Replacing the long-range repulsion in a 12-dot piece of the triangular lattice by a short-range lower bound

The dots, with one orbital each, lie on a triangular grid:

       1
 2   3   4   5   6
   7   8   9  10  11
            12

The 21 nearest-neighbour bonds are 2–3–4–5–6, 7–8–9–10–11, 1–3, 1–4, 2–7, 3–7, 3–8, 4–8, 4–9, 5–9, 5–10, 6–10, 6–11, 9–12 and 10–12. The Hamiltonian is H = −t Σ hᵢⱼ + U Σ nᵢ↑nᵢ↓ + Σ Vᵢⱼnᵢnⱼ, where hᵢⱼ = Σσ (c†ᵢσ cⱼσ + h.c.) hops along a bond. Here t = 1 and U = 6, so energies are in units of t. The last sum has each pair of dots once. At r spacings apart, Vᵢⱼ is 3/r rounded to 0.01.

E₀ is the lowest energy of this finite extended Hubbard model with three electrons. How much of the repulsion can a short-range model keep, while staying below it as an operator?

Bounds are rounded outwards (lower ones down, upper ones up), and the uniform repulsion W is rounded down. Errors come from the printed numbers.

Up to one-body terms the repulsion is ½Σᵢⱼ Vᵢⱼnᵢnⱼ, with Vᵢᵢ = U. Its rows for inequivalent dots are:
dot 1: 6.00, 1.73, 3.00, 3.00, 1.73, 1.13, 1.50, 1.73, 1.50, 1.13, 0.87, 1.00
dot 2: 1.73, 6.00, 3.00, 1.50, 1.00, 0.75, 3.00, 1.73, 1.13, 0.83, 0.65, 0.87
dot 3: 3.00, 3.00, 6.00, 3.00, 1.50, 1.00, 3.00, 3.00, 1.73, 1.13, 0.83, 1.13
dot 4: 3.00, 1.50, 3.00, 6.00, 3.00, 1.50, 1.73, 3.00, 3.00, 1.73, 1.13, 1.50
dot 5: 1.73, 1.00, 1.50, 3.00, 6.00, 3.00, 1.13, 1.73, 3.00, 3.00, 1.73, 1.73
dot 6: 1.13, 0.75, 1.00, 1.50, 3.00, 6.00, 0.83, 1.13, 1.73, 3.00, 3.00, 1.50

Put xᵢ = nᵢ − ρᵢ, with ρ = (0.13, 0.24, 0.36, 0.26, 0.23, 0.28, 0.28, 0.23, 0.26, 0.36, 0.24, 0.13) rounded from the symmetry-averaged density of H's numerical ground state, so that Σxᵢ = 0; all eigenvalues below are on such neutral vectors. If V − W is positive semidefinite on them, dropping ½x·(V − W)x can only lower the energy. This is Onsager's argument, and it leaves the repulsion W and a one-body potential. The simpler model's ground state, tried in the full H, also gives an upper bound. A uniform on-site W can be as large as V's least eigenvalue, 1.876, whose charge pattern is (0.11, 0.11, −0.06, −0.38, 0.50, −0.29, −0.29, 0.50, −0.38, −0.06, 0.11, 0.11). With W = 1.87, the dropped term's mean in H's numerical ground state is spread over V's eigenvectors as follows.

eigenvalue v | ⟨x²⟩ along it | ½(v − 1.87)⟨x²⟩
1.876 | 0.2434 | 0.001
1.904 | 0.2889 | 0.005
2.324 | 0.2203 | 0.050
2.435 | 0.3076 | 0.087
2.542 | 0.2678 | 0.090
2.878 | 0.2329 | 0.117
3.916 | 0.2273 | 0.233
4.389 | 0.1626 | 0.205
5.900 | 0.1612 | 0.325
6.422 | 0.1574 | 0.358
11.073 | 0.0748 | 0.344

A small semidefinite program then chooses, for each of three ranges, a W that is positive semidefinite on neutral vectors and makes that mean nearly least, and V − W ⪰ 0 is checked exactly after rounding. The table has one entry of each symmetry class where some W isn't 0.

dot or pair | V | W on-site | W up to one bond | W up to two bonds
1 | 6.00 | 2.96 | 3.88 | 4.70
2 | 6.00 | 2.45 | 4.09 | 5.34
3 | 6.00 | 1.96 | 4.37 | 4.86
4 | 6.00 | 1.79 | 3.45 | 4.32
5 | 6.00 | 1.30 | 3.32 | 4.59
6 | 6.00 | 2.53 | 4.25 | 5.01
1–3 | 3.00 | 0 | 1.42 | 1.88
1–4 | 3.00 | 0 | 1.20 | 1.59
2–3 | 3.00 | 0 | 1.51 | 2.17
2–7 | 3.00 | 0 | 1.31 | 2.24
3–4 | 3.00 | 0 | 1.11 | 1.61
3–7 | 3.00 | 0 | 1.41 | 1.99
3–8 | 3.00 | 0 | 1.05 | 1.75
4–5 | 3.00 | 0 | 0.80 | 1.47
4–8 | 3.00 | 0 | 0.65 | 1.47
4–9 | 3.00 | 0 | 0.58 | 1.33
5–6 | 3.00 | 0 | 1.01 | 1.83
1–2 | 1.73 | 0 | 0 | 0.87
1–5 | 1.73 | 0 | 0 | 0.44
1–7 | 1.50 | 0 | 0 | 0.58
1–8 | 1.73 | 0 | 0 | 0.49
1–9 | 1.50 | 0 | 0 | 0.10
2–4 | 1.50 | 0 | 0 | 0.37
2–8 | 1.73 | 0 | 0 | 0.73
3–5 | 1.50 | 0 | 0 | 0.25
3–9 | 1.73 | 0 | 0 | 0.34
4–6 | 1.50 | 0 | 0 | 0.21
4–7 | 1.73 | 0 | 0 | 0.45
5–8 | 1.73 | 0 | 0 | 0.34

Each interacting model's energy is certified by Cholesky factorization in every spin sector, in about 0.06 s. The best determinant found gives −4.696, which is 0.239 above the last row's upper bound. Errors are measured from that bound, as shares of this correlation energy.

W | largest eigenvalue of V − W | dropped term's mean in H's state | Σ⟨nᵢ↑nᵢ↓⟩ in the simpler model | E₀ ≥ | E₀ ≤ | lower bound's error
none (Hartree) | 11.07 | 4.006 | 0.17 | −9.247 | −4.515 | 1804%
uniform on-site | 9.20 | 1.815 | 0.11 | −6.908 | −4.742 | 826%
on-site | 8.85 | 1.551 | 0.11 | −6.629 | −4.764 | 709%
up to one bond | 3.54 | 0.404 | 0.08 | −5.356 | −4.918 | 176%
up to two bonds | 0.46 | 0.063 | 0.08 | −5.000 | −4.935 | 27%
all of V | 0.00 | 0.000 | 0.08 | −4.936 | −4.935 | –

Cutting V off in the fluctuations x, while keeping the one-body potential, isn't safe. Taking U alone or U and the bonds' Vᵢⱼ as W leaves least eigenvalues of −4.12 and −4.32 in V − W, and gives energies of about −2.023 and −4.571, both above E₀.